Levels of a harmonic trap with a Gaussian plug, bounded by its classical partition function

In the continuum in three dimensions, H = −½∇² + V(r) (ħ = 1, unit mass), with V(r) = r²/2 + 5e^(−2r²). Bound the lowest level E for ℓ = 0, 1, 2, 4, 5, 8 and 10, from integrals of the Boltzmann factor e^(−tV). Errors, in brackets, are relative to the kinetic energy.

Bounds are rounded outwards (lower ones down, upper ones up). Errors come from the printed numbers, unless stated otherwise.

Dividing out r^ℓ makes each of these levels a ground state in D = 3 + 2ℓ dimensions. There the classical partition function is Z = cJ/(0.5t)^(D/2), with J = ∫r^(D−1) e^(−tV) dr and c = 2^(1−D)/Γ(D/2). Golden–Thompson gives e^(−tE) ≤ Z for every t (Symanzik's bound). One can instead bound the kinetic energy by the density's entropy (log-Sobolev), and then use Gibbs' variational principle. That raises the bound to E ≥ (D ln(e/2) − ln Z)/t, which is exact for an oscillator. For comparison, Hardy's inequality gives E ≥ min[V + 0.125(D − 2)²/r²]. From above, ψ = e^(−tV/2) has the energy ⟨V⟩ + 0.125t²⟨V′²⟩, where V′ = r − 20r e^(−2r²). Integrals are enclosed in interval arithmetic, and errors are measured from the middle of a validated node count's interval.

For ℓ = 0, D = 3, c = 1/(2√π) and 2.1302 < E < 2.1303, with a kinetic energy near 0.570.
- Hardy's inequality gives the minimum of V + 0.125/r², at r ≈ 1.2, so E ≥ 1.08 (184%).
- Symanzik, at t = 3.6: J ≈ 0.026305 and ln Z ≈ −5.7852, so E ≥ 1.607 (92%).
- Log-Sobolev, at t = 2.4: J ≈ 0.11592, so tE is at least about 0.9206 + 3.6938, and E ≥ 1.922 (37%). Numerically, Gibbs' step causes 59% of the unrounded error.
- The trial state, at t = 1.3: ⟨V⟩ ≈ 1.6767 and ⟨V′²⟩ ≈ 3.08398, so E ≤ 2.329 (35%).

The log-Sobolev bound in the other sectors:
ℓ | c | t | J | ln Z | lower
1 | 1/(12√π) | 2.2 | 0.34884 | −4.3487 | 2.674 (6.6%)
2 | 1/(120√π) | 2.1 | 1.2023 | −5.3464 | 3.568 (1.4%)
4 | 1/(30240√π) | 2.01 | 24.9706 | −7.69902 | 5.5096 (0.064%)
5 | 1/(665280√π) | 2 | 142.9561 | −9.017791 | 6.50343 (0.013%)
8 | 1/(17643225600√π) | 2 | 59629.3417 | −13.17007963 | 9.5001415 (0.000098%)
10 | 1/(28158588057600√π) | 2 | 5949520.189 | −15.942417315 | 11.50001608 (3.5×10⁻⁶%)

The other two lower bounds, the trial state's upper bound, and the true level with its uncertified kinetic energy:
ℓ | Hardy | Symanzik | trial state | E between | ⟨T⟩
1 | 1.65 (101%) | 2.09 (60%) | 2.90 (14%) | 2.7457 and 2.7458 | 1.09
2 | 2.52 (65%) | 2.69 (54%) | 3.670 (4.7%) | 3.5915 and 3.5916 | 1.66
4 | 4.50 (37%) | 4.07 (53%) | 5.523 (0.43%) | 5.51134 and 5.51135 | 2.73
5 | 5.50 (31%) | 4.79 (53%) | 6.5072 (0.10%) | 6.503865 and 6.503866 | 3.24
8 | 8.50 (21%) | 6.99 (53%) | 9.500206 (0.0013%) | 9.50014615 and 9.50014616 | 4.75
10 | 10.50 (17%) | 8.46 (53%) | 11.5000196 (0.000058%) | 11.50001627 and 11.50001629 | 5.75

Hardy beats Symanzik for ℓ = 4, 5, 8 and 10, but never beats log-Sobolev here.